Conditions for an energy difference from 2-RDM bounds: 6 electrons in 8 orbitals of the molecule B=C(C)O

The molecule C₂H₅BO (SMILES B=C(C)O, with its heavy atoms numbered from the left). Its heavy atoms lie in the xy plane. Bond lengths in Å: B–C2 1.40; B–H5 1.15. We keep 6 electrons in 8 localized RHF/cc-pVDZ orbitals, and freeze the other 24. Filled in the mean field: 1 = σ(B–H5), 2 = pz(O), 3 = πz(B–C2). Empty: 4 = p(B), 5 = πz*(B–C2), 6 = σ*(B–H5), 7 = outer πz(C2–O), 8 = outer σ(B–H5). Outer orbitals lie beyond the valence shells.

H = Σ h_pq E_pq + ½ Σ (pq|rs)(E_pq E_rs − δ_qr E_ps), where E_pq = a_p†a_q + b_p†b_q, and a and b annihilate up and down electrons. Our bounds are for this finite model, defined by these rounded integrals, with h_pq = h_qp, (pq|rs) = (qp|rs) = (rs|pq) and all others zero. Repulsion integrals under 8 were replaced by their mean field. All energies are in millihartree.
h11 = −2193, h22 = −2111, h33 = −1884, h44 = −1767, h55 = −1644, h66 = −1330, h77 = −815, h88 = −1073, h16 = −92, h18 = 226, h23 = −68, h25 = −5, h27 = 183, h35 = 8, h37 = 48, h46 = −6, h57 = 40, h68 = 107
(11|11) = 639, (11|22) = 163, (11|33) = 308, (11|44) = 428, (11|55) = 332, (11|66) = 617, (11|77) = 172, (11|88) = 467, (22|22) = 745, (22|33) = 262, (22|44) = 204, (22|55) = 295, (22|66) = 167, (22|77) = 592, (22|88) = 150, (33|33) = 423, (33|44) = 363, (33|55) = 423, (33|66) = 319, (33|77) = 269, (33|88) = 255, (44|44) = 493, (44|55) = 370, (44|66) = 435, (44|77) = 213, (44|88) = 328, (55|55) = 452, (55|66) = 340, (55|77) = 292, (55|88) = 267, (66|66) = 643, (66|77) = 177, (66|88) = 452, (77|77) = 511, (77|88) = 157, (88|88) = 386
(13|13) = 14, (14|14) = 44, (15|15) = 26, (16|16) = 140, (18|18) = 87, (25|25) = 25, (27|27) = 132, (34|34) = 13, (35|35) = 118, (36|36) = 11, (37|37) = 14, (38|38) = 8, (45|45) = 13, (46|46) = 34, (48|48) = 11, (56|56) = 20, (57|57) = 20, (68|68) = 32
(11|16) = −41, (11|18) = −146, (11|23) = −16, (11|25) = −27, (11|35) = 89, (11|37) = −16, (11|68) = 13, (22|16) = 19, (22|18) = −8, (22|23) = 13, (22|25) = 93, (22|27) = −183, (22|35) = −66, (22|37) = 11, (22|57) = −62, (33|16) = 53, (33|18) = −32, (33|25) = −26, (33|35) = −36, (33|37) = −38, (33|57) = 15, (44|16) = 77, (44|18) = −62, (44|23) = −12, (44|25) = −27, (44|35) = 63, (44|37) = −28, (55|16) = 57, (55|18) = −41, (55|25) = −24, (55|27) = −20, (55|35) = −48, (55|37) = −40, (55|57) = 16, (66|16) = −56, (66|18) = −128, (66|23) = −16, (66|25) = −28, (66|35) = 88, (66|37) = −19, (66|68) = 12, (77|16) = 20, (77|18) = −9, (77|23) = 12, (77|25) = 63, (77|27) = −126, (77|35) = −60, (77|57) = −42, (88|16) = −41, (88|18) = −77, (88|23) = −11, (88|25) = −19, (88|35) = 58, (88|37) = −9, (88|68) = 8
(13|15) = 19, (13|36) = 11, (13|56) = 15, (14|46) = 35, (15|36) = 15, (15|56) = 20, (16|35) = 18, (16|37) = −9, (16|68) = −29, (18|35) = −19, (18|68) = −17, (23|35) = −20, (25|27) = −41, (25|57) = −15, (27|35) = 8, (27|57) = 32, (34|45) = 12, (35|37) = 11, (35|57) = −18, (36|56) = 14, (37|57) = −9

Let Δ be the energy of the lowest doublet with 5 electrons less that of the lowest singlet with 6, which is an ionization energy within these orbitals. The difference of two lower bounds only estimates Δ. A rigorous window takes each lower bound against the other state's upper bound, so its width is the sum of the two gaps. Which conditions narrow it? The variational 2-RDM (two-electron reduced density matrix) lower bound, or bootstrap, is a semidefinite program. Its unknowns are the one- and two-body moments (expectation values), and it minimizes ⟨H⟩ under conditions that the true state meets. The moments that it finds, the minimizer, need not be those of any state. They can be taken real, and averaged over spin rotations and the changes of orbitals' signs that leave H unchanged. For an open shell, averaging over rotations makes the program smaller but the bound weaker. We start with the sum rules ⟨N⟩ = 6, ⟨E_pq N⟩ = 6⟨E_pq⟩ and ⟨S²⟩ = 0 for the singlet, or ⟨N⟩ = 5, ⟨E_pq N⟩ = 5⟨E_pq⟩ and ⟨S²⟩ = ¾ for the doublet, and with ⟨O†O⟩ ≥ 0 for every O that removes two electrons (the P condition), adds two (Q) or moves one (G). At each step we try further conditions, going on to larger ones, up to a limit, if none gains much. We shortlist them by their results, and from that list keep for both states the cheapest that narrows the window at least three quarters as much as the best. Where a cost differs between the states we give the larger.

For orbital 1, say, α1 = a1†a1, β1 = b1†b1, α1′ = 1 − α1, n1 = E11, m1 = 2 − n1, S1 is its spin, and z1, s1 and d1 project on zero, single and double occupation. Numbers are computed in floating point unless they are called proved. Proved bounds are rounded outwards. Unproved energies and gains can be off by 1 in their last digit, as we round them so that they add up. Working uses the printed numbers, an expectation value given without working uses the unrounded moments, and a 0 may be a small number rounded.

The upper bounds come from trial states. Their main configurations are given as the number of electrons in each orbital, with their weights rounded down.
With 6 electrons, the lowest singlet eigenvector is at −7715.308, with 22200000 95.2%, 22002000 2.9%, 02200200 0.56%, 20200020 0.29%, 02200002 0.22%, 02220000 0.12%.
With 5 electrons, the lowest doublet eigenvector is at −7410.879, with 22100000 79.0%, 21200000 17.0%, 21101000 0.57%, 02100200 0.44%, 22001000 0.43%, 12100100 0.36%.
They put Δ at 304.429.

Step 1. P, Q and G leave gaps of 3.761 and 5.519. So the difference of the two lower bounds has an error of −1.758, and the window on Δ has width 9.280.

We look at the singlet. We show a few of the moments, rounded, in units of 10⁻⁴. We mostly pick ones that differ a lot from the trial state's, or that a test below depends on.
moment | meaning | trial state | minimizer
z1 | σ(B–H5) empty | 98 | 116
m1m2 | holes in σ(B–H5) times holes in pz(O) | 2 | 150
m1m3 | holes in σ(B–H5) times holes in πz(B–C2) | 31 | 139
m1n7 | holes in σ(B–H5) times electrons in outer πz(C2–O) | 2 | 94
E61² | a pair from σ(B–H5) to σ*(B–H5) | −1518 | −1606
E31E65 | electrons from σ(B–H5) to πz(B–C2) and from πz*(B–C2) to σ*(B–H5) | −170 | −280
E51E63 | electrons from σ(B–H5) to πz*(B–C2) and from πz(B–C2) to σ*(B–H5) | −419 | −822
Against the trial state, the minimizer changes the terms of H that move no electrons by +5.25. Among the others, it saves most on moving two electrons from σ(B–H5) and πz(B–C2) to πz*(B–C2) and σ*(B–H5) (−1.28), then a pair from σ(B–H5) to σ*(B–H5) (−1.23), then two electrons from σ(B–H5) and πz(B–C2) to σ*(B–H5) and outer πz(C2–O) (−0.86).
With K = n4 + n5 + n6 + n7 + n8 electrons excited, ⟨K(K − 1)⟩/⟨K⟩ would be 1 for double excitations alone. It is 1.04 in the trial state and 1.63 in the minimizer, whose excitations come in larger bunches.

To find the numbered tests, we scan thousands of simple inequalities at the minimizer, and pick a few that it breaks, favouring short ones with a large estimated gain.

Erdahl's T2 condition is ⟨O†O + OO†⟩ ≥ 0 for any sum O of products of a creator followed by two annihilators. The three-body terms cancel.
(1) This tests the amplitude for moving two electrons from σ(B–H5) and πz*(B–C2) to πz(B–C2) and σ*(B–H5) with the T2 operators u = b1†a1b5, v = b1†a3b6 and w = b3†a1b6, writing (u,v) for ⟨u†v + vu†⟩.
(u,u) = ⟨α1β1′β5 + α1′β1β5′⟩ = ⟨α1′ − α1′β1′ − α1′β5 + β1′β5⟩ = 119 − 116 − 34 + 31 = 0
(v,v) = ⟨β1′α3β6 + β1α3′β6′⟩ = ⟨α3′ − β1′α3′ + β1′β6 − α3′β6⟩ = 354 − 36 + 78 − 15 = 381
(w,w) = ⟨α1β3′β6 + α1′β3β6′⟩ = ⟨α1′ − α1′β3′ − α1′β6 + β3′β6⟩ = 119 − 36 − 77 + 22 = 28
(u,v) = ⟨a3†b6†b5a1⟩ = −82
(u,w) = ⟨−b1†b6†b5b3⟩ = 1
(v,w) = ⟨−a3†b3†b1a1⟩ = −42
For O = 5u + v + w, (O,O) = 25(0) + 381 + 28 + 10(−82) + 10(1) + 2(−42) = −485, which is impossible. The trial state gives 144. Mixing in 485/629 ≈ 77% of the trial state would repair it, so alone it can close at most that much of the gap.

We look at the doublet. The unit is now 10⁻⁵.
moment | meaning | trial state | minimizer
m1m2 | holes in σ(B–H5) times holes in pz(O) | 458 | 2494
m1n5 | holes in σ(B–H5) times electrons in πz*(B–C2) | 367 | 2061
m2n5 | holes in pz(O) times electrons in πz*(B–C2) | 1892 | 3050
S3·S8 | spin correlation of πz(B–C2) and outer σ(B–H5) | 10 | 145
E53² | a pair from πz(B–C2) to πz*(B–C2) | −4264 | −6041
Against the trial state, the minimizer changes the terms of H that move no electrons by +9.07. Among the others, it saves most on moving a pair from πz(B–C2) to πz*(B–C2) (−2.10), then an electron from pz(O) to πz(B–C2) (−1.92), then an electron from pz(O) to πz*(B–C2) (−1.67).

(2) The spin of πz(B–C2) can couple to outer σ(B–H5) only while that holds one electron, and S3·S8 is −¾ in a singlet and ¼ in a triplet. So S3·S8 ≤ ¼ s8.
⟨¼ s8 − S3·S8⟩ = ¼(323) − 145 ≈ −64, which is impossible. The trial state gives 61.

(3) X = α3 + α5 + α7 − α2′ takes integer values, so X(X − 1) ≥ 0.
⟨½X(X − 1)⟩ = ⟨α2′ − α2′α3 − α2′α5 − α2′α7 + α3α5 + α3α7 + α5α7⟩ = 10565 − 9828 − 922 − 519 + 258 + 217 + 148 = −81, which is impossible. The trial state gives 38. So alone it can close at most 81/119 ≈ 68% of the gap.

T1 is like T2, but for products of three annihilators. Braces limit O to some orbitals. Three sets in braces give the orbitals for each of O's three factors. We can ask that a few orbitals have a positive reduced density matrix, with only the electron numbers and spins that the other orbitals can complete. Its higher moments are new unknowns, shared with any other condition on those orbitals.
A condition's cost is its number of Lagrange multipliers: one for an equation or inequality, and r(r + 1)/2 for each spin block with r rows, which makes 6304 for P, Q and G. Its gain is the rise in the bound when we add it and solve again.
To search for good orbitals for a type of condition, we estimate the gains of many choices for one state, solve with up to three of the most promising, and list the best for that state. Other candidates may just take the orbitals of a numbered test. In all we solve with 11 conditions, and list 9.
condition | cost | singlet's gain | doublet's gain | error | width
(1) alone | 1 | 0.457 | 0.000 | −2.215 | 8.823
(3) alone | 1 | 0.010 | 0.059 | −1.709 | 9.211
density matrix of {3,8} | 15 | 0.000 | 0.018 | −1.740 | 9.262
(2) for every choice of orbitals | 56 | 0.047 | 0.046 | −1.759 | 9.187
density matrix of {2,3,7} | 105 | 0.174 | 0.594 | −1.338 | 8.512
density matrix of {2,3,5} | 105 | 0.122 | 0.731 | −1.149 | 8.427
T1 on {2,7}{2,3,5}{3,5,7} | 181 | 0.352 | 1.234 | −0.876 | 7.694
T1 on {2,3,5,7} | 220 | 0.371 | 1.310 | −0.819 | 7.599
T2 on {2,3,5,7}†{2,3,5}{2,3,5} | 744 | 0.140 | 0.687 | −1.211 | 8.453
We keep T1 on {2,7}{2,3,5}{3,5,7}, and the gaps become 3.409 and 4.285.

Step 2. The doublet has the larger gap. The unit is now 10⁻⁴.
moment | meaning | trial state | minimizer
z1 | σ(B–H5) empty | 98 | 120
m1m2 | holes in σ(B–H5) times holes in pz(O) | 46 | 240
m1n5 | holes in σ(B–H5) times electrons in πz*(B–C2) | 37 | 188
S3·S8 | spin correlation of πz(B–C2) and outer σ(B–H5) | 1 | 15
E51E63 | electrons from σ(B–H5) to πz*(B–C2) and from πz(B–C2) to σ*(B–H5) | −105 | −461

The negative eigenvalues of the whole T1 matrix, over spin orbitals, add up to −387 in those units, with most weight on products of the orbitals 135 (11%), 116 (9%), 125 (7%) and 228 (7%). Those of T2 add up to −4863, led by 1†16 (3%), 1†13 (3%), 5†28 (2%) and 5†25 (2%).

(4) W = 2 S1·S8 − 3 S3·S8 vanishes unless outer σ(B–H5) has an unpaired electron. If only orbital 1 has one too, W ≥ −3/2, and if only 3 has, W ≥ −¾. If both have, W is −¼ in the quartet and ¼ ± ½√19 in the doublets. So, rounding down, W ≥ −2 s8.
⟨2 s8 + 2 S1·S8 − 3 S3·S8⟩ = 2(34) + 2(−21) − 3(15) = −19, which is impossible. The trial state gives 12.5.

(5) This tests the amplitude for moving an electron from σ*(B–H5) to outer σ(B–H5) with the T2 operators u = b1†a1a6, v = b1†a1a8 and w = b3†a1a3.
(u,u) = ⟨α1β1′α6 + α1′β1α6′⟩ = ⟨α1′ − α1′β1′ − α1′α6 + β1′α6⟩ = 153 − 120 − 93 + 73 = 13
(v,v) = ⟨α1β1′α8 + α1′β1α8′⟩ = ⟨α1′ − α1′β1′ − α1′α8 + β1′α8⟩ = 153 − 120 − 37 + 23 = 19
(w,w) = ⟨α1α3β3′ + α1′α3′β3⟩ = ⟨α3 − α1′α3 + α1′β3 − α3β3⟩ = 5867 − 78 + 56 − 1840 = 4005
(u,v) = ⟨−a8†a6α1′ + a8†a6β1′⟩ = −(−29) + (−13) = 16
(u,w) = ⟨−a6†b3†b1a3⟩ = 180
(v,w) = ⟨−a8†b3†b1a3⟩ = −75
For O = 20u − 15v − w, (O,O) = 400(13) + 225(19) + 4005 − 600(16) − 40(180) + 30(−75) = −5570, which is impossible. The trial state gives 3853. So alone it can close at most 5570/9423 ≈ 59% of the gap.

T2′ extends T2 by letting each of its two squares add its own single annihilators, on any of the same orbitals, to O. Doublet or quartet limits O to that spin.
We solve with 28 conditions, and list 11. From a long list like this one we also drop some at random, but never the best of all for that state.
condition | cost | singlet's gain | doublet's gain | error | width
(5) alone | 1 | 0.000 | 0.118 | −0.758 | 7.576
(5) with any coefficients | 6 | 0.000 | 0.124 | −0.752 | 7.570
density matrix of {1,3,8} | 105 | 0.084 | 0.073 | −0.887 | 7.537
T1 on {2,3,5,7} | 220 | 0.019 | 0.076 | −0.819 | 7.599
(4) for every choice of orbitals | 336 | 0.092 | 0.026 | −0.942 | 7.576
T1 on {3,6}{1,3,5}{1,3,5,7} | 396 | 0.261 | 0.000 | −1.137 | 7.433
density matrices of {1,3,5,6} and {2,3,5,7} | 1804 | 2.110 | 2.717 | −0.269 | 2.867
quartet T2 on {1,2,3,5,6,7}†{1,3,5,6}{2,3,5,6} | 1830 | 1.302 | 0.825 | −1.353 | 5.567
T1 on {2,3,6}{1,5,6,8}{1,2,3,6,8} | 1843 | 0.169 | 0.179 | −0.866 | 7.346
T1 on {1,3,4,5,6,8} | 2695 | 0.872 | 1.086 | −0.662 | 5.736
T2′ on {1,2,3,5,6}†{3,5}{1,2,3,5,6} | 4725 | 1.122 | 0.881 | −1.117 | 5.691
We keep the density matrices of {1,3,5,6} and {2,3,5,7}, and the gaps become 1.299 and 1.568.

Step 3. The doublet has the larger gap. The unit is now 10⁻⁵.
moment | meaning | trial state | minimizer
z1 | σ(B–H5) empty | 976 | 1045
m1m2 | holes in σ(B–H5) times holes in pz(O) | 458 | 1769
m2n8 | holes in pz(O) times electrons in outer σ(B–H5) | 103 | 856
E84² | a pair from p(B) to outer σ(B–H5) | 347 | 419
E81E53 | electrons from σ(B–H5) to outer σ(B–H5) and from πz(B–C2) to πz*(B–C2) | 3531 | 4831

(6) X = β1′ + α6 + α8 − α1′ takes integer values, so X(X − 1) ≥ 0.
⟨½X(X − 1)⟩ = ⟨α1′ − α1′β1′ − α1′α6 + β1′α6 − α1′α8 + β1′α8 + α6α8⟩ = 1376 − 1045 − 808 + 612 − 380 + 228 + 4 = −13, which is impossible. The trial state gives 36.

(7) An orbital that is empty or doubly occupied acts as a spin ½ (Anderson's pseudospin), which adding a pair flips. W = ¼[(n4 − 1)(n8 − 1) + (E48² + E84²)] is a product of the pseudospins of p(B) and outer σ(B–H5). It is ¼ or −¾ if neither is singly occupied, and otherwise 0. So W ≤ ¼(1 − s8).
⟨¼(1 − s8) − W⟩ = ⟨¼ n4 + ½ d8 − ¼ n4n8 − ½ E84²⟩ = ¼(486) + ½(202) − ¼(139) − ½(419) = −21.75, which is impossible. The trial state gives 1.1.

We solve with 18 conditions, and list 11.
condition | cost | singlet's gain | doublet's gain | error | width
(7) for every choice of orbitals | 56 | 0.002 | 0.025 | −0.246 | 2.840
density matrix of {1,6,8} | 105 | 0.134 | 0.306 | −0.097 | 2.427
(6) for every choice of orbitals | 168 | 0.000 | 0.016 | −0.253 | 2.851
density matrices of {1,4,8}, {1,6,8}, {3,4,5} and {3,4,8} | 420 | 0.213 | 0.383 | −0.099 | 2.271
T2 on {1,6,8}†{3,5}{1,6,8} | 837 | 0.264 | 0.247 | −0.286 | 2.356
doublet T2 on {4,8}†{4,6,8}{1,3,4,5,8} | 1378 | 0.070 | 0.082 | −0.257 | 2.715
T2 on {1,3,4,8} | 2380 | 0.062 | 0.059 | −0.272 | 2.746
T2 on {1,3,5,6,8}†{1,5,8}{3,5,6} | 4475 | 0.274 | 0.267 | −0.276 | 2.326
T1 on {1,2,4,5,6,7,8} | 6958 | 0.178 | 0.147 | −0.300 | 2.542
quartet T2 on {1,2,4,6,7,8}†{1,3,4,5,6,8}{2,3,4,5,6,8} | 8001 | 0.348 | 0.183 | −0.434 | 2.336
doublet T2 on {3,4,5,8}†{1,3,4,5,8}{1,2,3,4,5,8} | 9870 | 0.185 | 0.168 | −0.286 | 2.514
We keep the density matrices of {1,4,8}, {1,6,8}, {3,4,5} and {3,4,8}, and the gaps become 1.086 and 1.185.

Step 4. The doublet has the larger gap.
moment | meaning | trial state | minimizer
d4 | p(B) doubly occupied | 181 | 223
m1m2 | holes in σ(B–H5) times holes in pz(O) | 458 | 1673
m2n8 | holes in pz(O) times electrons in outer σ(B–H5) | 103 | 865
E81² | a pair from σ(B–H5) to outer σ(B–H5) | −8119 | −8683
E41E64 | electrons from σ(B–H5) to p(B) and from p(B) to σ*(B–H5) | 0 | −18

(8) This tests the amplitude for moving an electron from σ(B–H5) to σ*(B–H5) with the T2 operators u = b4†a4b6, v = α4a1 and w = β4a1.
(u,u) = ⟨α4β4′β6 + α4′β4β6′⟩ = ⟨β4 − α4β4 + α4β6 − β4β6⟩ = 227 − 223 + 29 − 32 = 1
(v,v) = ⟨α1α4 + α1′α4⟩ = ⟨α4⟩ = 227
(w,w) = ⟨α1β4 + α1′β4⟩ = ⟨β4⟩ = 227
(u,v) = ⟨a4†b6†b4a1⟩ = −9
(u,w) = ⟨−a4†b6†b4a1⟩ = 9
(v,w) = ⟨α4β4⟩ = 223
For O = 2u + v − w, (O,O) = 4(1) + 227 + 227 + 4(−9) − 4(9) − 2(223) = −60, which is impossible. The trial state gives 0.4.

We solve with 9 conditions, and list 7.
condition | cost | singlet's gain | doublet's gain | error | width
T2 on {4}†{4}{1,6} | 13 | 0.018 | 0.013 | −0.104 | 2.240
density matrix of {1,4,6} | 105 | 0.055 | 0.032 | −0.122 | 2.184
density matrix of {1,3,5,8} | 902 | 0.354 | 0.308 | −0.145 | 1.609
T1 on {1,3,8}{1,2,3,5}{1,2,3,5,6,7} | 3181 | 0.054 | 0.005 | −0.148 | 2.212
doublet T2 on {1,3,5,8}†{3,5,6,8}{1,2,3,5,6,8} | 8256 | 0.233 | 0.148 | −0.184 | 1.890
T2 on {1,3,5,6,8} | 9150 | 0.256 | 0.162 | −0.193 | 1.853
T2 on {1,3,4,5,8} | 9150 | 0.179 | 0.108 | −0.170 | 1.984
We keep the density matrix of {1,3,5,8}, and the gaps become 0.732 and 0.877. The window is narrower, but the two errors cancel less well than before.

In one more step we find no promising test that differs much from the earlier ones. We solve with 9 conditions, but the one that we would keep narrows the window by only 11%. We stop without it.

For comparison, P, Q and G would leave 1.829 and 2.756 with all of T1 at a cost of 15792, or 0.025 and 0.119 with all of T2′ at a cost of 164856.

For the member of the multiplet with Sz = S, which S₊ annihilates, instead of the average over rotations, P, Q and G alone would cost 18200 and leave an energy gap of 1.858 for the doublet.

For the conditions that we kept, the Lagrange multipliers write H as a constant plus terms with nonnegative expectation values (a sum-of-squares certificate, too long to print). Rounding them and the trial states, checking in exact arithmetic and rounding the result outwards proves −7716.041 ≤ E(singlet) ≤ −7715.307 and −7411.757 ≤ E(doublet) ≤ −7410.879.
So 303.550 ≤ Δ ≤ 305.162.